Be³⁺ beside a point charge of −3 at a separation of 0.6: a short moment bootstrap, with its complete proof

An electron moves around two fixed point charges on the z axis: A, of charge 4, at z = −0.3, and B, of charge −3, at z = 0.3. Its distances are a from A and b from B. E is the ground-state energy. In atomic units, without the constant Coulomb energy between A and B,
  H = −∇²/2 + V, with V = 3/b − 4/a.
A large variational calculation gives a computed E, which guides the searches but is not used in the proofs. The task is to bound E from both sides without a basis set, by a proof that can be checked by hand.

The configurations are |a − b| ≤ 0.6 ≤ a + b. Let c = (a² + b² − 0.36)/(2ab), the cosine of the angle between the directions to A and B. The lowest state is unique and has no nodes, so it is a function of a and b. With Δ = ∇²,
  |∇a|² = 1, |∇b|² = 1, ∇a·∇b = c, Δa = 2/a, Δb = 2/b.

Let ψ be the lowest state, ⟨X⟩ the mean of X with weight |ψ|², and g = ∇ ln ψ. For any function f, ⟨f(H − E)⟩ = 0, which after integrating by parts reads
  ⟨f|g|²/2 + f(V − E) − Δf/4⟩ = 0.
For any vector field Y, integrating by parts gives
  ⟨Y·g + div Y/2⟩ = 0,
where div(h∇v) = ∇h·∇v + hΔv. Here Y and ∇f must stay bounded near the charges, have no jumps, and grow at most like a power, so that no boundary term is left. The bootstrap keeps a few of these identities, forgets that they come from a wave function, and allows any probability distribution of the configuration and of g that satisfies them. The bound is the lowest energy of any allowed distribution. An identity that this distribution already satisfies can't improve it alone. One that it violates may not either, if other distributions tie with it. To prove a bound, add the identities with multipliers, so that f and Y become sums. Completing the square in g gives
  ⟨f(V − E) − Δf/4 + div Y/2 − |Y|²/(2f)⟩ ≤ 0, provided that f ≥ 0.
So if the function in these brackets is nowhere negative with E₀ in place of E, then (E − E₀)⟨f⟩ ≥ 0, and E ≥ E₀. “Proved” means that this was verified rigorously for all configurations by Bernstein subdivision. Proved bounds are rounded outwards, the window comes from the printed bounds, and its percentage is rounded up. Limits are for ε → 0⁺, and a vanishing probability can still add to a mean that is large there. The distributions are rounded, so they meet even the kept identities only to within about 3% of their terms.

Each round scans a list of 18 simple identities for single additions, taking each f with its matching Y. It also looks for groups, by adding all the identities up to some degree and, if they gain, dropping the least useful in turn. It sets aside additions that gain too little, are numerically doubtful, or would bring more than 6 new identities or 12 in all. Of the rest it keeps the one with the largest estimate of ln(old gap/new gap)/(n + 1), even if another has a better bound. Here n is the number of identities added, and the gap is to the computed E. Any other additions shown are picked afterwards, and only if their bounds are worse and don't nearly tie.

Start with (1), (2) and (3):
  (1) f = 1: ⟨|g|²⟩/2 + 3⟨1/b⟩ − 4⟨1/a⟩ − E = 0.
  (2) Y = ∇a: ⟨∇a·g⟩ + ⟨1/a⟩ = 0.
  (3) Y = ∇b: ⟨∇b·g⟩ + ⟨1/b⟩ = 0.
With f = 1 and Y = 4.12∇a − 0.7∇b, E ≥ −5.9 is proved.

Round 1. Some of the candidate identities:
  (4) f = b: ⟨b|g|²⟩/2 − ⟨1/b⟩/2 + 3 − 4⟨b/a⟩ − E⟨b⟩ = 0.
  (5) f = ab: ⟨ab|g|²⟩/2 − ⟨a/b⟩/2 − ⟨b/a⟩/2 + 3⟨a⟩ − 4⟨b⟩ − ⟨c⟩/2 − E⟨ab⟩ = 0.
  (6) Y = ab∇a: ⟨ab∇a·g⟩ + 3⟨b⟩/2 + ⟨ac⟩/2 = 0.
  (7) Y = ab∇b: ⟨ab∇b·g⟩ + 3⟨a⟩/2 + ⟨bc⟩/2 = 0.
Adding identities to those kept so far would give (computed):
  (4): E ≥ −3.79
  (5), (6) and (7): E ≥ −3.86
Keep (4). The optimum is near f = 1 + 0.369b and Y = 5.01∇a − 0.494∇b.
The search goes on, and adds identities in two more rounds. A short proof is then sought for each round in turn, from the last back, and this is the latest round that gives one. The best bound proved along the way, by Bernstein subdivision, is E ≥ −3.643, with f = 1 − 0.13a + b and Y = (4.955 + 2.3b)∇a + (−0.268 − 0.8a)∇b.

No short proof is found for E₀ = −3.83 or −3.9, so settle for E₀ = −4. Try larger and larger scales for the multipliers, rounding them to whole numbers one at a time and optimizing the rest again. The shortest proof found has f = 7 + 2b and Y = 33∇a − 3∇b. Then
  Δf = 4/b
  div Y = 66/a − 6/b
  |Y|² = 1098 − 198c
  U = f(V − E₀) − Δf/4 + div Y/2 = 5/a + 17/b + 34 − 8b/a + 8b
No term of f is negative, so it remains to show that 2fU ≥ |Y|². Multiply by D = 25ab, which is positive:
  2DU = 850a + 250b + 1700ab − 400b² + 400ab²
  D|Y|² = 891 − 2475a² + 27450ab − 2475b²
  N = D(2fU − |Y|²) = −891 + 5950a + 1750b + 2475a² − 13850ab + 175b² + 6200ab² − 800b³ + 800ab³
N/(Df²) is lowest near a = 0.08, b = 0.52, so try simple squares, including some that are small there, along with factors that can't be negative in any configuration, and choose among them by linear programming:
  N = 3100(1 − b)²(−0.6 + a + b) + 975(1 − 2b)²(0.6 + a − b) + 123(4 + 9a − 9b)²/5 + 7ab(8 − 15b)²/2 + 16(−0.6 + a + b) + 439a/5 + b/5 + 2412a²/5 + 56ab/5 + 12b²/5 + 40ab² + 25ab³/2
In the final forms, every term is a product of squares and of factors that are nonnegative in the allowed ranges, so N ≥ 0 everywhere, and E ≥ −4.

For an upper bound, try ψ = P exp(−S), with S = α(a + b) and P a polynomial. With the parameters optimized (computed), a constant polynomial gives −0.467. Add up to three more terms, one at a time, for as long as each closes at least 5% of the gap to the computed E and leaves the working short.
For the first of them, 13 candidates are tried. The best, and a few of those that do clearly worse, would give:
  b: −2.006
  ab: −0.467
  (a − b)²: −0.467
  b⁴: −3.028
  b³: −3.145
Keep b³.
The other 12 are tried for the next term, and are listed in the same way:
  b: −3.169
  a: −3.314
  (a − b)³: −3.217
  (a − b)²: −3.159
Keep a.
The other 11 are tried for the next term, and are listed in the same way:
  b: −3.316
  a⁴: −3.314
  b⁴: −3.342
  (a − b)⁴: −3.328
  a³: −3.317
Keep b⁴.

Take S = 7(a + b)/2 and P = 3 + 18b³ − 4a + 18b⁴. By the variational principle E ≤ ⟨WP² + |∇P|²/2⟩/⟨P²⟩, where ⟨X⟩ is now the mean of X with weight exp(−2S). Here
  W = V + ΔS/2 − |∇S|²/2 = −1/(2a) + 13/(2b) − 49(1 + c)/4
  P² = 9 − 24a + 16a² + 108b³ − 144ab³ + 108b⁴ − 144ab⁴ + 324b⁶ + 648b⁷ + 324b⁸
  |∇P|²/2 = 8 − 216b²c + 1458b⁴ − 288b³c + 3888b⁵ + 2592b⁶
Put a = 0.3(λ + μ) and b = 0.3(λ − μ). The volume element is proportional to λ² − μ², with μ from −1 to 1 and λ from 1 to ∞. Every integrand is then a polynomial times exp(−kλ), and the integrals Aₙ of λⁿ exp(−kλ) obey Aₙ = A₀ + nAₙ₋₁/k.
With the exact means, ⟨P²⟩ ≈ 48.119 and ⟨WP² + |∇P|²/2⟩ ≈ −160.62, which proves E ≤ −3.337.

Together, −4 ≤ E ≤ −3.337, a window of 0.663. The continuum starts at 0, so the state is bound, and the window is at most 20% of its binding energy.